The 4dπ level of ON¹⁴⁺ at R = 2 bohr

An electron in ℝ³ has H = −½Δ − 8/r_A − 7/r_B in atomic units, with A and B fixed 2 apart. In ξ = (r_A+r_B)/2 and η = (r_B−r_A)/2, 4dπ has axial angular momentum m = 1, one node in ξ and one node in η. We enclose the 4dπ eigenvalue E.

Bounds are rounded outwards (lower ones down, upper ones up). Gaps and percentages come from the printed numbers, unless stated otherwise.

At R = 0 the level is the 4d state of charge 15, at −225/32. 3pπ and 4dπ never cross, so at large R they end at −32/9 (n = 3 on A) and −49/18 (n = 3 on B), 4dπ with parabolic numbers n₁ = 1, n₂ = 0.

With E = −(1/2)p², 2r_Ar_B(H−E) splits into
X = −∂(ξ²−1)∂ + 1/(ξ²−1) + p²(ξ²−1) − 30ξ on ξ > 1 and Y = −∂(1−η²)∂ + 1/(1−η²) + p²(1−η²) − 2η on |η| < 1.
Let α be X's second eigenvalue, and β Y's second. Both grow with p, and they cancel at the p of 4dπ. So any p and λ with α ≥ λ ≥ −β prove E ≥ −(1/2)p², and the reverse inequalities prove the reverse.

For a lower bound take p = 3.41 and λ = −12.4, and put ν = 30/2p = 1500/341 and x = 6.82(ξ−1). Expand in Laguerre functions, f = √x e^(−x/2) Σ cₖLₖ⁽¹⁾(x), whose squared norms go as the binomials C(k+1,1). X is the diagonal 13.64(k+1) − ν(ν−1) − 30, plus D†D with D = x d/dx + x/2 − 1159/341, minus 3.41/(x+13.64). D†D is a sum of squares that link neighbouring k. The last term is −1/4 plus more squares, since f²x/(x+13.64) is the minimum of (f−d)² + xd²/13.64 over a second series d with coefficients dₖ. Dropping the squares that reach k ≥ 3 can only lower X + 12.4. It leaves a diagonal tail ≥ 21.7 and this form, exact in the proof and rounded here:
−19.16c₀² − 11.04c₁² + 24.36c₂² + (2.899c₀ + 2c₁)² + 2(1.899c₁ + 3c₂)² + 0.25(c₀ − d₀)² + 0.5(c₁ − d₁)² + 0.75(c₂ − d₂)² + 0.03666(d₀ − d₁)² + 0.1100(d₁ − d₂)².
Gaussian elimination, here and below on the exact form, gives the pivots 0.287 (d₀), −10.7 (c₀), 0.642 (d₁), 3.39 (c₁), 0.839 (d₂), 4.54 (c₂). Each negative one counts an eigenvalue under λ, and with one negative pivot, α ≥ −12.4.

On series Σ (2l+1)uₗPₗ⁽¹⁾(η) of associated Legendre functions, Y − 12.4 has the form Σ C(l+1,2)[(2l+1)(l²+l−14.4)uₗ² + 2(l+2)(uₗ−uₗ₊₁)² + 11.6281(l+2)(l+3)(uₗ−uₗ₊₂)²/(2l+3)]. Dropping the squares that reach l ≥ 6 leaves a tail ≥ 27.6 and this symmetric 5×5 band matrix:
l | diagonal | to l+1 | to l+2 | pivot
1 | −3.293 | −6 | −27.91 | −3.29
2 | 3.669 | −24 | −99.67 | 14.6
3 | 243.7 | −60 | −232.6 | 431
4 | 783.7 | −120 | – | 68.1
5 | 2927 | – | – | 2759
With one negative pivot, β ≥ 12.4 and E ≥ −(1/2)(3.41)² ≥ −5.82.

For an upper bound keep every square, but set the coefficients with k ≥ 3 or l ≥ 6 to zero, which can only raise α and β. At p = 3.37, λ = −12.6 and ν = 1500/337, X + 12.6 gives
−19.53c₀² − 12.10c₁² + 22.29c₂² + (2.951c₀ + 2c₁)² + 2(1.951c₁ + 3c₂)² + 3(0.9510c₂)² + 0.25(c₀ − d₀)² + 0.5(c₁ − d₁)² + 0.75(c₂ − d₂)² + 0.03709(d₀ − d₁)² + 0.1113(d₁ − d₂)² + 0.2226d₂²,
with pivots 0.287 (d₀), −10.8 (c₀), 0.644 (d₁), 2.82 (c₁), 1.06 (d₂), −4.91 (c₂), so α < −12.6. Y − 12.6 gives Σ C(l+1,2)[(2l+1)(l²+l−14.6)uₗ² + 2(l+2)(uₗ−uₗ₊₁)² + 11.3569(l+2)(l+3)(uₗ−uₗ₊₂)²/(2l+3)]:
l | diagonal | to l+1 | to l+2 | pivot
1 | −4.543 | −6 | −27.26 | −4.54
2 | −1.655 | −24 | −97.34 | 6.27
3 | 229.2 | −60 | −227.1 | 370
4 | 1197 | −120 | – | −358
5 | 3832 | – | – | 3697
With 2 negative pivots, β < 12.6 and E < −5.67.

Keeping N Laguerre and L Legendre terms, and tuning p, gives these bounds on E. The spreads are the distances between the two bounds on α, and on β, at the true p.
N | L | α spread | β spread | lower | upper | gap/(−E) | time
0 | 0 | – | – | −9.43 | none | – | 8 ms
3 | 3 | 0.08 | 4 | −6.54 | −5.64 | 16% | 10 ms
3 | 5 | 0.08 | 0.2 | −5.776 | −5.720 | 0.98% | 9 ms
4 | 7 | 4×10⁻⁶ | 0.0009 | −5.72728 | −5.72709 | 0.0033% | 7 ms
4 | 9 | 4×10⁻⁶ | 2×10⁻⁶ | −5.7271041 | −5.7271029 | 2.1×10⁻⁵% | 8 ms
5 | 11 | 3×10⁻⁸ | 1×10⁻⁹ | −5.7271032476 | −5.7271032419 | 1.0×10⁻⁷% | 8 ms
The first row, with no squares, solves 8p + 15/p − 225/p² = 26.25. With long cuts but one whole group of squares omitted, the bound is −7.59 without p²(1−η²) (33% too low), −6.70 without D†D (17% too low), −6.26 without 2(1−η) (9.3% too low) and −5.738 without the differences of the dₖ (0.19% too low).

Uncertified, the eigenfunctions of X and Y for 4dπ have ⟨ξ⟩ = 1.652, ⟨ξ²⟩ = 3.016, ⟨η⟩ = −0.407 and ⟨η²⟩ = 0.453. So ⟨1/r_A⟩ = (1.652 − 0.407)/(3.016 − 0.453) = 0.486, ⟨1/r_B⟩ = (1.652 + 0.407)/(3.016 − 0.453) = 0.803. Their unrounded values give ⟨−½Δ⟩ = 3.78 and, by the virial theorem, dE/dR = 0.97.

Changing the number of η nodes from 1, cuts that reach a gap of 0.01% before rounding give:
level | ξ, η nodes | p | N | L | E
3pπ | 1, 0 | 3.5 | 4 | 7 | [−6.2959, −6.2957]
4dπ | 1, 1 | 3.4 | 4 | 6 | [−5.7274, −5.7270]
5fπ | 1, 2 | 3.1 | 4 | 7 | [−4.6805, −4.6802]
6gπ | 1, 3 | 2.7 | 5 | 8 | [−3.5458, −3.5456]
7hπ | 1, 4 | 2.2 | 6 | 9 | [−2.5301, −2.5300]